Spin conditions in density-matrix bounds: HSiNH, (5e, 5o)

The model geometry is planar Cs, with these bond lengths in Å: Si–N 1.61; N–H1 1.01; Si–H2 1.52. Angles: H1–N–Si 135°, H2–Si–N 110°. Dihedral: H1–N–Si–H2 180°. H is the Coulomb Hamiltonian of 5 electrons in the 5 natural orbitals of a ²A′ CASSCF/cc-pVDZ solution, with 9 inner orbitals (7 a′, 2 a″) kept full. This finite model is defined by its integrals in double precision, and its lower bounds say nothing about the continuum.

Orbitals (Cs labels; main atomic weights):
1 (a′): σ(Si–N, Si–H2); Si 3p 27%, N 2s 26%, N 2p 25%
2 (a′): in-plane π(Si–N); Si 3s 38%, N 2p 30%, Si 3p 30%
3 (a′): mixed; N 2p 57%, Si 3p 22%
4 (a′): σ*(Si–N); Si 3p 52%, N 2p 14%, non-valence 20%
5 (a″): π*(Si–N); Si 3p 66%, N 2p 12%, non-valence 22%

The determinant Φ with occupations |22100⟩ and unpaired spins up lies at −344.4538 hartree. E is H's lowest doublet eigenvalue, in millihartree (mEh) from there, and −E will be called the correlation energy. How much does each way of imposing the spin tighten the lower bound, and can the bounds order the doublet and the quartet of this H?

Energy bounds are rounded outwards (lower ones down, upper ones up). The gaps and percentages that follow come from the printed numbers, and are rounded up where marked ≤.

⟨H⟩ is linear in the one- and two-electron density matrices (the moments), so its minimum under conditions that every state obeys is a lower bound, here certified in interval arithmetic. The minimizing moments are called the optimum. With annihilators a, occupations n = a†a and their total N, ⟨B†B⟩ ≥ 0 for any linear combination B of monomials aa (D), a†a† (Q) or a†a (G). For aaa (T1) or a†aa (T2), the three-electron terms cancel in ⟨B†B + BB†⟩ ≥ 0. T2′ is ⟨B†B + CC†⟩ ≥ 0, where C is of type a†aa and B adds single annihilators to it.

Full CI (40 ²A′ functions) gives a state Ψ with the leading weights |22100⟩ 0.954, |21110⟩ 0.022, |20102⟩ 0.0095, |21002⟩ 0.0063, |20120⟩ 0.0042, |11210⟩ 0.0026 and occupations 1.995, 1.941, 0.996, 0.035, 0.033. Ψ proves E ≤ −35.072 and is numerically exact, so a lower bound's gap to that is its own slack. The lowest quartet (⁴A″, led by |21101⟩ 0.982, |21011⟩ 0.0074) is at most 173.392 and the lowest sextet (⁶A″, led by |11111⟩ 1.00) is at most 832.7.

With only ⟨X(N − 5)⟩ = 0, for X = 1 or a†a, every spin is admitted. ⟨X(S_z − 1/2)⟩ = 0 admits every S ≥ 1/2. ⟨S²⟩ = 3/4 can also be put on spin-averaged moments. One can also fix ⟨S²⟩ together with any S_z of the doublet. In the top component, S_z = 1/2, which is Ψ's and has 3 ↑ and 2 ↓ electrons, ⟨S₋S₊⟩ = 3/4 − 1/2×3/2 = 0, so ⟨XS₊⟩ = 0 as well.

Lower bounds on E, with gaps over the correlation energy:
imposed | moments | DQG | DQG+T1 | DQG+T1+T2′ | seconds | ⟨S²⟩ at DQG
no spin | 118 | −41.35 (18%) | −37.58 (7.2%) | −35.134 (0.18%) | 0.1/0.2/0.5 | 0.68
S², averaged | 118 | −39.96 (14%) | −36.468 (4.0%) | −35.134 (0.18%) | 0.09/0.2/0.5 | 0.75
S_z = 1/2 alone | 273 | −35.660 (1.7%) | −35.110 (0.11%) | −35.073 (≤ 0.0029%) | 0.2/0.4/1.6 | 0.75
S², S_z = 1/2, S₊ | 273 | −35.653 (1.7%) | −35.106 (0.097%) | −35.073 (≤ 0.0029%) | 0.1/0.3/1.7 | 0.75

The top component closes 88% of the averaged DQG gap.

Even in the top component, the DQG optimum violates T1, for example on orbitals 2 [in-plane π(Si–N)], 4 [σ*(Si–N)] and 5 [π*(Si–N)]. For B = a₅↓a₄↑a₂↑ (braces are anticommutators), {B†, B} = n₂↑n₄↑n₅↓ + (1−n₂↑)(1−n₄↑)(1−n₅↓) = 1 − n₂↑ − n₄↑ − n₅↓ + n₂↑n₄↑ + n₂↑n₅↓ + n₄↑n₅↓ has the rounded mean 0.0000 in Ψ, but −0.0006 in that optimum. Alone, this inequality gives E ≥ −35.608, closing 7.7% of the gap.

There too, the DQG optimum violates T2, for example on orbitals 4 [σ*(Si–N)] and 5 [π*(Si–N)]. For B = a†₅↑a₅↓a₄↑, {B†, B} = n₄↑(1−n₅↑)n₅↓ + (1−n₄↑)n₅↑(1−n₅↓) = n₅↑ − n₄↑n₅↑ + n₄↑n₅↓ − n₅↑n₅↓ has the rounded mean 0.0000 in Ψ, but −0.0008 in that optimum. Alone, this inequality gives E ≥ −35.608, closing 7.7% of the gap.

With averaged moments, the DQG optimum violates T1, for example on orbitals 2 [in-plane π(Si–N)], 3 [mixed] and 5 [π*(Si–N)]. Take B₁ = a₅↑a₃↓a₂↑ and B₂ = a₅↓a₃↑a₂↑.
rounded mean of | averaged Ψ | DQG
{B₁†, B₁} = n₂↑n₃↓n₅↑ + (1−n₂↑)(1−n₃↓)(1−n₅↑) = 1 − n₂↑ − n₃↓ − n₅↑ + n₂↑n₃↓ + n₂↑n₅↑ + n₃↓n₅↑ | 0.0113 | 0.0047
{B₂†, B₂} = n₂↑n₃↑n₅↓ + (1−n₂↑)(1−n₃↑)(1−n₅↓) | 0.0041 | −0.0011
{B₁†, B₂} = [n₂↑ + (1−n₂↑)]a†₃↓a†₅↑a₅↓a₃↑ = a†₃↓a†₅↑a₅↓a₃↑ | 0.0000 | 0.0048
The last column's −0.0011 for B₂ is already impossible, and the cross term makes it worse. For B = B₁ − B₂, ⟨B†B + BB†⟩ = 0.0047 − 0.0011 − 2×0.0048 = −0.0060, against 0.0154 in the averaged Ψ.

The quartet is bounded with averaged moments and ⟨S²⟩ = 15/4. With the top component's bounds and the two trial energies, that encloses its height above the doublet.
conditions | quartet ≥ | at least | at most
DQG | 171.36 | 171.36 − (−35.072) = 206.432 | 173.392 − (−35.653) = 209.045
DQG+T1 | 172.959 | 172.959 − (−35.072) = 208.031 | 173.392 − (−35.106) = 208.498
DQG+T1+T2′ | 173.361 | 173.361 − (−35.072) = 208.433 | 173.392 − (−35.073) = 208.465
DQG proves that the doublet is the lower of the two in these orbitals, and the last rung pins the splitting to a width of 0.032, or 0.015% of the trial energies' difference.